Two-dimensional H in an anisotropic trap, odd in z: bounding the mean square radius from both sides by a moment bootstrap

An electron moves in the xz plane at distance r from a charge 1 fixed at the origin, and at distance ρ from the z axis. A harmonic trap centred on the origin has frequency 5 along z and 1.5 across. E is the lowest level that is odd in z. In atomic units
  H = −∇²/2 + V, with V = −1/r + 9ρ²/8 + 25z²/2.
Take it as known from a trial state that E ≤ 6.49988. The trial state's other means are not bounds, however. The task is to bound the mean square radius in the exact state, without a basis set.

The configurations are 0 ≤ ρ ≤ r, and V = −1/r + 25r²/2 − 91ρ²/8. The lowest state is unique and has no nodes beyond those that its symmetry forces, so it is χ times a function of r and ρ², where χ = z. As ∇²χ = 0, ∇²(χf) = χΔf, where Δf = ∇²f + 2∇χ·∇f/χ. Then, off the axis,
  |∇r|² = 1, |∇ρ|² = 1, ∇r·∇ρ = ρ/r, Δr = 3/r, Δρ = 0.
The quantity to bound is the mean of O = r². In the trial state, which comes from a large variational calculation, this mean is about 0.505 (computed).

Let ψ be the lowest state, ⟨X⟩ the mean of X with weight |ψ|², and g = ∇ ln(ψ/χ). For any function f, ⟨f(H − E)⟩ = 0, which after integrating by parts reads
  ⟨f|g|²/2 + f(V − E) − Δf/4⟩ = 0.
For any vector field Y, integrating by parts gives
  ⟨Y·g + div Y/2⟩ = 0,
where div includes the weight |χ|², so that div(h∇v) = ∇h·∇v + hΔv. Here Y and ∇f must stay bounded near the charges, have no jumps, and grow at most like a power, so that no boundary term is left. The bootstrap keeps a few of these identities, forgets that they come from a wave function, and allows any probability distribution of the configuration and of g that satisfies them. The bound is the most extreme mean of any allowed distribution. An identity that this distribution already satisfies can't improve it alone. One that it violates may not either, if other distributions tie with it. To prove a bound, add the identities with multipliers, so that f and Y become sums, and κ multiplies the virial theorem, ⟨|g|²/2 − V′/2⟩ = 0, where V′ is the derivative of V with respect to a dilation, which multiplies each term by its degree in length. Completing the square in g gives
  ⟨f(V − E) − κV′/2 − Δf/4 + div Y/2 − |Y|²/(2(f + κ))⟩ ≤ 0, provided that f ≥ 0 and f + κ ≥ 0.
As f ≥ 0, this stays true with E raised to 6.49988. Call the function in these brackets U. Then if O + U ≥ C everywhere, ⟨O⟩ ≥ C, and if O − U ≤ C everywhere, ⟨O⟩ ≤ C. “Proved” means that this was verified rigorously for all configurations by Bernstein subdivision. Proved bounds are rounded outwards. Limits are for ε → 0⁺, and a vanishing probability can still add to a mean that is large there. The distributions are rounded, so they meet even the kept identities only to within about 3% of their terms.

Each round scans a list of 17 simple identities for single additions, taking each f with its matching Y. It also looks for groups, by adding all the identities up to some degree and, if they gain, dropping the least useful in turn. It sets aside additions that gain too little, are numerically doubtful, or would bring more than 6 new identities or 14 in all. Of the rest it keeps the one with the largest estimate of ln(old gap/new gap)/(n + 1), even if another has a better bound. Here n is the number of identities added, and the gap is to the trial state's mean of O. Any other additions shown are picked afterwards, and only if their bounds are worse and don't nearly tie. The tests on the distributions also come afterwards, and play no part in the choice.

First the lower bound. Start with (1) and (2):
  (1) f = 1: ⟨|g|²⟩/2 − ⟨1/r⟩ + 25⟨r²⟩/2 − 91⟨ρ²⟩/8 − E = 0.
  (2) Y = ∇r: ⟨∇r·g⟩ + 3⟨1/r⟩/2 = 0.
With f = 0.02 and Y = 0.07∇r, ⟨O⟩ ≥ 0.11 is proved.

Round 1. Some of the candidate identities:
  (3) Y = r∇r: ⟨r∇r·g⟩ + 2 = 0.
  (4) The virial theorem, from ⟨[H, G]⟩ = 0 for the generator G of dilations: ⟨|g|²⟩/2 − ⟨1/r⟩/2 − 25⟨r²⟩/2 + 91⟨ρ²⟩/8 = 0.
  (5) f = r: ⟨r|g|²⟩/2 − 3⟨1/r⟩/4 − 1 + 25⟨r³⟩/2 − 91⟨rρ²⟩/8 − E⟨r⟩ = 0.
Adding identities to those kept so far would give (computed):
  (3): ⟨O⟩ ≥ 0.22
  (3) and (4): ⟨O⟩ ≥ 0.42
  (3) and (5): ⟨O⟩ ≥ 0.22
  (4): ⟨O⟩ ≥ 0.26
Keep (3) and (4). With f = 0.05, Y = (0.05 + 0.41r)∇r and κ = 0.05, ⟨O⟩ ≥ 0.416 is proved.
The allowed distribution with the smallest ⟨O⟩ is about this one (computed), which no wave function has:
  probability 0.65 at r = 0.646, ρ = 0.046 (at 4° to the axis), with g = −3.15∇r
  probability 0.35 at r = 0.644, ρ = 0.6 (at 69° to the axis), with g = −3.14∇r
  probability 0.52ε at r = ε, ρ = 0 (at the origin, along the axis), with g = −0.5∇r

Round 2. Some of the candidate identities, tested on this distribution with E = 6.49988:
  (5) as above.
    Here the left side is 3.19 − 1.55 − 1.00 + 3.36 − 0.93 − 4.19 ≈ −1.12.
  (6) Y = ρ∇ρ: ⟨ρ∇ρ·g⟩ + 1/2 = 0.
    Here the left side is −0.621 + 0.500 ≈ −0.121.
  (7) Y = rρ∇ρ: ⟨rρ∇ρ·g⟩ + ⟨r⟩/2 + ⟨ρ²/r⟩/2 = 0.
    Here the left side is −0.400 + 0.323 + 0.099 ≈ 0.022.
  (8) f = r²: ⟨r²|g|²⟩/2 − 2 − ⟨r⟩ + 25⟨r⁴⟩/2 − 91⟨r²ρ²⟩/8 − E⟨r²⟩ = 0.
    Here the left side is 2.06 − 2.00 − 0.65 + 2.17 − 0.60 − 2.71 ≈ −1.73.
  (9) Y = r²∇r: ⟨r²∇r·g⟩ + 5⟨r⟩/2 = 0.
    Here the left side is −1.31 + 1.61 ≈ 0.30.
  (10) f = r³: ⟨r³|g|²⟩/2 − 15⟨r⟩/4 − ⟨r²⟩ + 25⟨r⁵⟩/2 − 91⟨r³ρ²⟩/8 − E⟨r³⟩ = 0.
    Here the left side is 1.33 − 2.42 − 0.42 + 1.40 − 0.39 − 1.75 ≈ −2.25.
  (11) Y = r³∇r: ⟨r³∇r·g⟩ + 3⟨r²⟩ = 0.
    Here the left side is −0.85 + 1.25 ≈ 0.40.
Adding identities to those kept so far would give (computed):
  (5): no gain (meaning under about 1% of what is left to gain)
  (6), (7), (8) and (9): ⟨O⟩ ≥ 0.465
  (8) and (9): ⟨O⟩ ≥ 0.421
  (10) and (11): ⟨O⟩ ≥ 0.419
  (6): ⟨O⟩ ≥ 0.427
Keep (6), (7), (8) and (9). Leaving one of them out would give, for example (computed):
  (6), (8) and (9) alone: ⟨O⟩ ≥ 0.431
  (6), (7) and (8) alone: ⟨O⟩ ≥ 0.427
With f = 0.641 + 0.035r², Y = (0.451 + 2.83r + 0.5r²)∇r + (−1.4ρ − 0.47rρ)∇ρ and κ = 0.07, ⟨O⟩ ≥ 0.463 is proved.
The allowed distribution with the smallest ⟨O⟩ is about this one (computed), which no wave function has:
  probability 0.54 at r = 0.4, ρ = 0 (along the axis), with g = −2.32∇r
  probability 0.25 at r = 0.85, ρ = 0.85 (perpendicular to the axis), with g = −4.37∇r + 2.08∇ρ
  probability 0.21 at r = 0.96, ρ = 0.05 (at 3° to the axis), with g = −4.88∇r + 0.12∇ρ
  probability 0.07ε at r = ε, ρ = 0 (at the origin, along the axis), with g = −0.634∇r

Round 3. Some of the candidate identities, tested on this distribution with E = 6.49988:
  (5) as above.
    Here the left side is 3.53 − 1.45 − 1.00 + 4.67 − 1.75 − 4.10 ≈ −0.10.
  (12) f = ρ²: ⟨ρ²|g|²⟩/2 − 1/2 − ⟨ρ²/r⟩ + 25⟨r²ρ²⟩/2 − 91⟨ρ⁴⟩/8 − E⟨ρ²⟩ = 0.
    Here the left side is 0.48 − 0.50 − 0.21 + 1.64 − 1.48 − 1.18 ≈ −1.25.
  (13) Y = ρ²∇r: ⟨ρ²∇r·g⟩ + 5⟨ρ²/r⟩/2 = 0.
    Here the left side is −0.416 + 0.533 ≈ 0.117.
Adding identities to those kept so far would give (computed):
  (5): ⟨O⟩ ≥ 0.467
  (12) and (13): ⟨O⟩ ≥ 0.475
Keep (12) and (13). Leaving one of them out would give, for example (computed):
  (12) alone: ⟨O⟩ ≥ 0.466
  (13) alone: no gain
With f = 0.8 + 0.06r² − 0.043ρ², Y = (0.557 + 3.516r + 0.7r² − 0.3ρ²)∇r + (−2ρ − 0.32rρ)∇ρ and κ = 0.07, ⟨O⟩ ≥ 0.473 is proved.
One more round was tried, but did not end in a better proved bound.

Now the upper bound. Start with (1) and (2).
With f = 0.9 and Y = 0.6∇r, ⟨O⟩ ≤ 6.1 is proved.
The allowed distribution with the largest ⟨O⟩ is about this one (computed), which no wave function has:
  probability 0.577 at r = 2.73, ρ = 2.73 (perpendicular to the axis), with g = −0.667∇r
  probability 0.42 at r = 2, ρ = 2 (perpendicular to the axis), with g = −0.667∇r
  probability 0.003 at r = 0.15, ρ = 0.15 (perpendicular to the axis), with g = −0.667∇r

Round 1. Some of the candidate identities, tested on this distribution with E = 6.49988:
  (4) as above.
    Here the left side is 0.2 − 0.2 − 74.8 + 68.0 ≈ −6.8.
  (3) as above.
    Here the left side is −1.61 + 2.00 ≈ 0.39.
  (5) as above.
    Here the left side is 0.5 − 0.3 − 1 + 189 − 172 − 16 ≈ 0.2.
  (6) as above.
    Here the left side is −1.61 + 0.50 ≈ −1.11.
Adding identities to those kept so far would give (computed):
  (4): ⟨O⟩ ≤ 3.3
  (3): no gain
  (3) and (5): no gain
  (6): ⟨O⟩ ≤ 5.8
  (3) and (6): ⟨O⟩ ≤ 0.9
Keep (3) and (6). With f = 1.18 and Y = (0.8 + 5r)∇r − 4.23ρ∇ρ, ⟨O⟩ ≤ 0.95 is proved.

Round 2. Adding identities to those kept so far would give (computed):
  (12) and (13): ⟨O⟩ ≤ 0.86
  (5), (7) and (9): ⟨O⟩ ≤ 0.55
  (8) and (9): ⟨O⟩ ≤ 0.90
  (5): no gain
  (4): ⟨O⟩ ≤ 0.88
Keep (5), (7) and (9). Leaving one of them out would give, for example (computed):
  (5) and (7) alone: ⟨O⟩ ≤ 0.91
  (5) and (9) alone: ⟨O⟩ ≤ 0.92
With f = 0.3452 + 0.6r and Y = (0.54 + 1.5r + 3r²)∇r + (−0.895ρ − 2.5rρ)∇ρ, ⟨O⟩ ≤ 0.549 is proved.

Round 3. Some of the candidate identities:
  (14) f = rρ²: ⟨rρ²|g|²⟩/2 − ⟨r⟩/2 − 7⟨ρ²/r⟩/4 − ⟨ρ²⟩ + 25⟨r³ρ²⟩/2 − 91⟨rρ⁴⟩/8 − E⟨rρ²⟩ = 0.
  (15) Y = rρ²∇r: ⟨rρ²∇r·g⟩ + 3⟨ρ²⟩ = 0.
Adding identities to those kept so far would give (computed):
  (14) and (15): ⟨O⟩ ≤ 0.539
  (8): ⟨O⟩ ≤ 0.543
  (4): ⟨O⟩ ≤ 0.532
Keep (4). With f = 0.4481 + 0.94r, Y = (0.839 + 2r + 4.7r²)∇r + (−1.06ρ − 3.7rρ)∇ρ and κ = 0.1, ⟨O⟩ ≤ 0.534 is proved.
The allowed distribution with the largest ⟨O⟩ is about this one (computed), which no wave function has:
  probability 0.475 at r = 0.37, ρ = 0.02 (at 3° to the axis), with g = −2.48∇r + 0.054∇ρ
  probability 0.31 at r = 0.956, ρ = 0.909 (at 72° to the axis), with g = −4.87∇r + 2.89∇ρ
  probability 0.19 at r = 0.97, ρ = 0.06 (at 4° to the axis), with g = −4.93∇r + 0.19∇ρ
  probability 0.025 at r = 0.3, ρ = 0.3 (perpendicular to the axis), with g = −2.24∇r + 0.784∇ρ

Round 4. Some of the candidate identities, tested on this distribution with E = 6.49988:
  (12) as above.
    Here the left side is 0.69 − 0.50 − 0.28 + 2.94 − 2.41 − 1.69 ≈ −1.25.
  (13) as above.
    Here the left side is −0.551 + 0.692 ≈ 0.141.
  (14) as above.
    Here the left side is 0.66 − 0.33 − 0.48 − 0.26 + 2.81 − 2.30 − 1.60 ≈ −1.50.
  (15) as above.
    Here the left side is −0.524 + 0.778 ≈ 0.254.
  (10) as above.
    Here the left side is 2.89 − 2.49 − 0.53 + 5.18 − 2.55 − 3.05 ≈ −0.55.
  (8) as above.
    Here the left side is 3.12 − 2.00 − 0.66 + 5.45 − 2.67 − 3.44 ≈ −0.20.
  (11) as above.
    Here the left side is −1.49 + 1.59 ≈ 0.10.
Adding identities to those kept so far would give (computed):
  (12) and (13): no gain
  (14) and (15): ⟨O⟩ ≤ 0.5296
  (13): no gain
  (8): no gain
  (10) and (11): ⟨O⟩ ≤ 0.5224
Keep (10) and (11). Leaving one of them out would give, for example (computed):
  (10) alone: no gain
With f = 0.5407 + 0.868r + 0.018r³, Y = (0.829 + 2.48r + 4.2r² + 0.22r³)∇r + (−1.274ρ − 3.6rρ)∇ρ and κ = 0.09, ⟨O⟩ ≤ 0.5229 is proved.

Together, 0.473 ≤ ⟨O⟩ ≤ 0.5229.